Temple's bound for an excited level of H₆⁵⁺ as a piece of the face-centred cubic lattice

Nuclei 1–6, each of charge 1, are fixed at (0,0,0), (0,0,2), (0,1,1), (0,2,2), (1,1,2) and (2,2,2), in units of 4/√2. An electron in ℝ³, at distances r₁, …, r₆ from them, has H = −½Δ − 1/r₁ − … − 1/r₆ in atomic units. We enclose the lowest level E that transforms like y under C₂, about the centroid, from a trial function's mean ⟨H⟩ and variance σ².

Bounds are rounded outwards (lower ones down, upper ones up), and gaps come from the printed numbers. Each basis's ⟨H⟩ and Eckart's numerator are rounded up, and ρ and Eckart's denominator down.

The point group C₂ makes the sites within {1,6}, {2,4} and {3,5} equivalent. The distances, which the sums use unrounded, are
site | to 1 | to 2 | to 3 | to 4 | to 5 | to 6 | others' charge/distance, summed
1 | 0 | 5.66 | 4 | 8 | 6.93 | 9.80 | 0.798
2 | 5.66 | 0 | 4 | 5.66 | 4 | 8 | 0.979
3 | 4 | 4 | 0 | 4 | 4 | 6.93 | 1.14

All trial functions below have E's symmetry. If ρ is at most the next level of that symmetry, then ⟨(H−E)(H−ρ)⟩ ≥ 0, so E ≥ ⟨H⟩ − σ²/(ρ − ⟨H⟩) once ⟨H⟩ < ρ. Birman–Schwinger with N Sturmian shells on each of the 6 sites and a bounded tail certifies these floors under the first three such levels:
N | lowest | second | third | time
2 | −3.56 | −3.56 | −3.56 | 20 ms
4 | −2.03 | −2.02 | −2.01 | 40 ms
6 | −1.70 | −1.63 | −1.55 | 80 ms
8 | −1.63 | −1.54 | −1.40 | 0.4 s
10 | −1.609 | −1.515 | −1.347 | 2.3 s
So take ρ = −1.52.

As a first trial function u, add up
e^(−0.6rᵢ²) + e^(−4rᵢ²) for i = 1, and its negative for i = 6;
3e^(−0.12rᵢ²) + 10e^(−0.6rᵢ²) + 6e^(−4rᵢ²) for i = 3, and its negative for i = 5.
With T = −½Δ and V = T − H, normalized u has ⟨T⟩ = 0.6436, ⟨V⟩ = 2.2166, ‖Tu‖² = 1.231, 2⟨Tu,Vu⟩ = 4.486 and ⟨V²⟩ = 6.004. So ⟨H⟩ is in [−1.5730, −1.5729] and σ² = ‖Hu‖² − ⟨H⟩² ≈ 1.231 − 4.486 + 6.004 − 2.474, from unrounded integrals, is at most 0.275, which gives E ≥ −1.5730 − 0.275/0.0529 ≥ −6.78.

Now give each site Gaussians with exponents 0.012×2.5ʲ, j = 0–32 for s, 0–16 for p, 0–7 for d and 2–5 for f, and keep their combinations of that symmetry; the interval integrals take 15 s. Temple uses the Ritz vector, and Lehmann's bound is Temple's maximized over the basis, which grows in j or in angular momentum, whichever gives the smaller σ². The split is the percentage of σ² within 0.1 of a site, from 0.1 to 1, and beyond 1 (uncertified).
basis | size | ⟨H⟩ | σ² ≤ | split | Temple | Lehmann | its gap/(−E)
s, j≤4 | 15 | −1.539 | 0.342 | 37/53/10 | −19.54 | −18.73 | 1081%
s, j≤7 | 24 | −1.582 | 0.212 | 84/13/3 | −5.01 | −4.61 | 190%
s, j≤11 | 36 | −1.583 | 0.0458 | 87/2/11 | −2.31 | −2.27 | 43%
s, j≤16 | 51 | −1.583 | 0.00991 | 42/7/51 | −1.75 | −1.74 | 9.9%
sp, j≤16 | 204 | −1.5903 | 0.00503 | 81/2/17 | −1.662 | −1.660 | 4.4%
sp, j≤21 | 219 | −1.5903 | 0.00136 | 31/5/64 | −1.610 | −1.609 | 1.2%
spd, j≤21 | 339 | −1.59082 | 0.000524 | 80/3/17 | −1.5983 | −1.5978 | 0.44%
spd, j≤26 | 354 | −1.59082 | 0.000153 | 30/10/60 | −1.5930 | −1.5927 | 0.12%
spdf, j≤26 | 438 | −1.590847 | 6.31×10⁻⁵ | 68/6/26 | −1.59174 | −1.59166 | 0.051%
spdf, j≤32 | 456 | −1.590847 | 2.44×10⁻⁵ | 16/15/69 | −1.59120 | −1.59112 | 0.017%
In the last row Temple's bound is 2.44×10⁻⁵/0.0708 ≈ 0.00034 under ⟨H⟩, and beats the Sturmian floor −1.609.

Raising the top exponent from 7.3 to 286 divides σ² by 4.6 and lifts Temple's bound by 2.7, while the unrounded ⟨H⟩ moves by 0.001. A missing cusp costs variance in proportion to (charge × ψ)² at the site. The best ψ has |ψ| = 0.049 at {1,6}, |ψ| = 0.028 at {2,4} and |ψ| = 0.43 at {3,5}, which, counting every site, predicts shares of 1%, <1% and 98%; within 0.1 of the sites, the row s, j≤11 has 1%, <1% and 99%.

Leaving out some of the 456 functions moves the two unrounded bounds as follows:
left out | ⟨H⟩ rises by | Lehmann falls by
j>11 | 5.2×10⁻⁶ | 0.51
exponents up to 0.03 | 1.1×10⁻⁷ | 4.4×10⁻⁶
p | 0.0010 | 0.026
d | 0.00035 | 0.0088
f | 2.4×10⁻⁵ | 0.00098
those on {1,6} | 0.0013 | 0.012
those on {2,4} | 0.00036 | 0.0035
those on {3,5} | 0.095 | no bound is left

The second level's floor from N = 6, −1.63, is under E itself and can't serve as ρ. With ρ = −1.54 from N = 8, Temple's last gap would be 0.00048 in place of 0.00034. Lehmann's method with two levels under ρ = −1.35 gives E ≥ −1.59093. Its floor for the second level of this symmetry, with the second Ritz value, puts that level in [−1.49313, −1.49298], which is [0.09771, 0.09795] above E. By Eckart's inequality, at most (⟨H⟩ − E)/(ρ − E) ≤ 8.3×10⁻⁵/0.0709 ≤ 0.0012 of the last Ritz vector's squared norm lies outside the true state. Altogether −1.59093 ≤ E ≤ −1.590847.